A lower bound from overlapping impurity models for a 15-site piece of the square lattice in the attractive Hubbard model

The sites, with one orbital each, lie on a square grid:

 1   2
 3   4   5   6
     7   8   9  10
    11  12  13  14
            15

The 20 nearest-neighbour bonds are 1–2, 3–4–5–6, 7–8–9–10, 11–12–13–14, 1–3, 2–4, 4–7, 5–8, 6–9, 7–11, 8–12, 9–13, 10–14 and 13–15. The Hamiltonian is H = −t Σ hᵢⱼ + U Σ nᵢ↑nᵢ↓, where hᵢⱼ = Σσ (c†ᵢσ cⱼσ + h.c.) hops along a bond. Here t = 1 and U = −3, so energies are in units of t.

We bound E₀, the lowest energy of this finite lattice model with eight electrons, by writing H as small impurity models plus free electrons.

Bounds are rounded outwards (lower ones down, upper ones up, after a tiny safety margin that can shift even round values). Gaps and their percentages come from the printed numbers.

The one-electron levels are ±3.032, ±2.292, ±1.639, ±1.448, ±0.722, ±0.504 and 0 (three times), so eight free electrons close a shell below a gap of 0.726. The best determinant found gives −20.362 and a matrix-product state of bond dimension 320 gives E₀ ≤ −21.722. The difference, 1.360, serves as the correlation energy.

Let P be the spin-summed density matrix of free electrons at a temperature τ. For τ = 0.7, the best of seven tried for single sites, the chemical potential is −1.31 and the occupations, each rounded from its full value, are 1.84, 1.61, 1.23, 1.10, 0.60, 0.48, 0.27 (×3), 0.14, 0.10, 0.04, 0.03, 0.01 and under 0.01. In P, site i is tied to just one other orbital, its bath fᵢ ∝ Σ Pᵢⱼcⱼ over j ≠ i. Since −3n↑n↓ = −1.5(n − 1)² − 1.5(n − 1), we take from H, for each site, the two-orbital piece −1.5(nᵢ − 1)² − vΣσ(c†ᵢσfᵢσ + h.c.) + a(nᵢ − 1) + b(Σσ f†ᵢσfᵢσ − 1), with fᵢ normalized. What remains has no interaction, and the lowest energies of all the parts add up to a lower bound, although the fᵢ overlap. A piece's lowest energy is taken over all electron numbers. Below, fᵢ is row i of 100P, rounded and without its smallest entries, for the first of the equivalent sites; v, a and b are tuned; and the slack is the piece's mean in the symmetry-averaged trial state less its bound.

sites | fᵢ ∝ | v | a | b | energy ≥ | slack
1 | 35c₂ + 35c₃ + 19c₄ − 4c₈ − 2c₆ − 2c₁₁ | 0.51 | 0.36 | 0.2 | −2.0601 | 0.053
2, 3 | 35c₁ + 34c₄ + 22c₃ + 7c₅ + 7c₇ − 3c₁₂ − 2c₈ − 2c₉ | 0.56 | 0.46 | 0.21 | −2.1710 | 0.039
4 | 34c₂ + 34c₃ + 32c₅ + 32c₇ + 19c₁ + 13c₈ + 6c₆ + 6c₁₁ − 5c₁₃ − 3c₉ − 2c₁₀ − 2c₁₂ | 0.77 | 0.16 | 0.07 | −2.4690 | 0.121
5 | 34c₆ + 32c₄ + 32c₈ + 15c₉ + 14c₇ + 7c₂ + 7c₃ − 5c₁₄ − 4c₁₃ − 3c₁₅ − 2c₁₁ + 2c₁₂ | 0.51 | 0.35 | 0.2 | −2.0501 | 0.116
6 | 34c₅ + 33c₉ + 16c₈ + 8c₁₀ + 6c₄ − 6c₁₁ + 4c₁₃ − 3c₁₂ − 2c₁ − 2c₇ | 0.5 | 0.41 | 0.17 | −2.0801 | 0.092
7 | 34c₁₁ + 32c₄ + 32c₈ + 17c₁₂ + 14c₅ + 7c₂ + 7c₃ − 3c₁₃ − 3c₁₄ − 3c₁₅ − 2c₆ + 2c₉ − 2c₁₀ | 0.55 | 0.34 | 0.2 | −2.1067 | 0.093
8 | 32c₅ + 32c₇ + 31c₁₂ + 30c₉ + 17c₁₁ + 16c₆ + 13c₄ + 11c₁₃ − 4c₁ + 4c₁₀ − 3c₁₄ − 2c₂ − 2c₃ − 2c₁₅ | 0.69 | 0.27 | 0.11 | −2.3432 | 0.125
9 | 33c₆ + 33c₁₀ + 31c₁₃ + 30c₈ + 17c₁₄ + 15c₅ + 11c₁₂ + 7c₁₅ − 3c₄ − 3c₁₁ − 2c₂ − 2c₃ + 2c₇ | 0.6 | 0.24 | 0.15 | −2.1743 | 0.124
10 | 34c₁₄ + 33c₉ + 17c₁₃ + 8c₆ + 4c₈ − 4c₁₁ − 2c₄ − 2c₇ − 2c₁₂ | 0.47 | 0.37 | 0.15 | −2.0276 | 0.041
11 | 34c₇ + 34c₁₂ + 17c₈ + 6c₄ − 6c₆ + 6c₁₃ − 4c₁₀ − 3c₉ − 2c₁ − 2c₅ | 0.56 | 0.46 | 0.21 | −2.1710 | 0.078
12 | 34c₁₁ + 32c₁₃ + 31c₈ + 17c₇ + 11c₉ + 9c₁₅ + 6c₁₄ − 3c₂ − 3c₃ − 3c₆ − 2c₄ + 2c₅ − 2c₁₀ | 0.54 | 0.33 | 0.21 | −2.0843 | 0.105
13 | 34c₁₄ + 34c₁₅ + 32c₁₂ + 31c₉ + 17c₁₀ + 11c₈ + 6c₁₁ − 5c₄ − 4c₅ + 4c₆ − 3c₇ | 0.61 | 0.25 | 0.22 | −2.1832 | 0.137
14 | 34c₁₀ + 34c₁₃ + 17c₉ + 10c₁₅ + 6c₁₂ − 5c₅ − 3c₇ − 3c₈ | 0.55 | 0.48 | 0.19 | −2.1792 | 0.052
15 | 34c₁₃ + 10c₁₄ + 9c₁₂ + 7c₉ − 3c₅ − 3c₇ − 2c₈ | 0.4 | 0.51 | 0.09 | −2.1001 | 0.018

The 15 pieces add up to at least −32.3709. H's one-body matrix less theirs has eigenvalues e = −1.701, −1.129, −0.964, −0.955, −0.952, −0.947, −0.945, −0.939, −0.873, −0.678, −0.489, 0.032, 0.191, 0.804 and 1.506, and the remainder is Σ e(n − 1) over those orbitals, plus (U/2)(8 − 15) = 10.5. With 8 electrons Σ e(n − 1) is at least −1.459, so E₀ ≥ 10.5 − 1.459 − 32.3709 = −23.3299. The 15 pieces' slacks add up to 1.233, which is 77% of the 1.6079 between this and the upper bound. The pieces take so much hopping that the gap at the Fermi level shrinks from 0.726 to almost nothing in the remainder.

With P unrounded, τ sets how far the baths reach. A piece can also be a bond with its baths (orthogonalized to it and each other), any one-body terms and tuned shares of U. Each bound is found and verified in about 0.3 s for sites and 2.0 s for bonds, and gaps are shares of the correlation energy.

τ | neighbours' share of Σ Pᵢⱼ², i ≠ j | E₀ ≥ from 15 sites | gap | E₀ ≥ from 20 bonds | gap
0.1 | 64% | −24.251 | 186% | −22.938 | 89%
0.2 | 68% | −23.888 | 159% | −22.828 | 81%
0.3 | 73% | −23.556 | 135% | −22.735 | 74%
0.5 | 80% | −23.298 | 116% | −22.588 | 64%
0.7 | 85% | −23.297 | 116% | −22.490 | 56%
1 | 90% | −23.389 | 123% | −22.465 | 55%
2 | 96% | −23.515 | 132% | −22.661 | 69%

Without baths, the bounds and gaps are −28.821 (522%) for sites, −26.203 (329%) for bonds and −24.399 (197%) for triples. At best, −22.465 ≤ E₀ ≤ −21.722. At other U, the best of those temperatures give:

U | best determinant | E₀ ≤ | τ | E₀ ≥ from sites | gap | τ | E₀ ≥ from bonds | gap
−0.5 | −17.3874 | −17.4215 | 0.1 | −17.4884 | 196% | 0.1 | −17.4559 | 101%
−1 | −17.960 | −18.100 | 0.2 | −18.379 | 199% | 0.1 | −18.243 | 102%
−2 | −19.127 | −19.718 | 0.3 | −20.661 | 160% | 0.7 | −20.218 | 85%
−4 | −22.405 | −24.129 | 1 | −26.077 | 113% | 1 | −25.018 | 52%
−8 | −35.412 | −36.644 | 2 | −38.568 | 156% | 2 | −37.442 | 65%